Bazley's bounds for two anyons with statistics parameter 1/2 in a trap, with inverse-quartic repulsion

Two anyons in a plane gain the phase exp(iπα), α = 1/2, on exchange, and their wavefunction vanishes at contact. They have H = ½(p₁² + p₂² + r₁² + r₂²) + V in oscillator units, with V = 20/r⁴ at distance r. E is the second level with relative angular momentum α and an unexcited centre of mass.

Bounds are rounded outwards (lower ones down, upper ones up). Gaps come from the printed numbers.

Write the state as f(r) times the free r^(1/2) exp(−r²/4). On f, H = 5/2 + K + V, and means ⟨…⟩ have the weight r² exp(−r²/2). Here Krᵏ = k rᵏ − k(k + 1) rᵏ⁻², so Kr² = −6 + 2r². ⟨Krᵏ⟩ = 0 gives ⟨r²⟩ = 3, ⟨r⁴⟩ = 15, ⟨r⁶⟩ = 105 and ⟨r⁸⟩ = 945.

K has eigenfunctions f₀ = 1 and f₁ = 1 − (1/3)r², at 0 and 2, and ⟨f₁²⟩ = ⟨1 − (2/3)r² + (1/9)r⁴⟩ = 1 − 2 + 5/3 = 2/3. If P projects on the first n, Schwarz's inequality gives Bazley's V ≥ P(PV⁻¹P)⁻¹P. K plus this smaller operator is an n × n matrix with all other levels untouched, so its levels are lower bounds. V⁻¹ = r⁴/20 needs
⟨f₀|r⁴|f₀⟩ = ⟨r⁴⟩ = 15
⟨f₀|r⁴|f₁⟩ = ⟨r⁴ − (1/3)r⁶⟩ = 15 − 35 = −20
⟨f₁|r⁴|f₁⟩ = ⟨r⁴ − (2/3)r⁶ + (1/9)r⁸⟩ = 15 − 70 + 105 = 50.
Normalized, V⁻¹ ≈ [[0.7500, −1.225], [−1.225, 3.750]], which is inverted before rounding.
For n = 2, inverting and adding K gives [[2.8571, 0.9331], [0.9331, 2.5714]], with second eigenvalue 2.71425 + √(0.14285² + 0.9331²) ≈ 3.658 < 4, so E − 5/2 ≥ 3.658.

Against the weight's r², ⟨r⁻⁴⟩ diverges, so first-order theory gives no upper bound. Here are the bounds on E − 5/2, with gaps relative to V's shift of this level, about 2.07.
n | lower | below the final upper bound
2 | 3.658 | 20%
3 | 3.957 | 5.4%
4 | 3.968 | 4.9%
8 | 4.039 | 1.4%
16 | 4.0676 | 0.056%
32 | 4.068660 | 0.0046%
The last step divides the gap by 0.056/0.0046 ≈ 12. Inner projections and Rayleigh–Ritz on 24 powers of r, odd ones included and the trial ones starting at r (0.26 s), give 4.06875390 ≤ E − 5/2 ≤ 4.06875431. Altogether 6.56875390 ≤ E ≤ 6.56875431.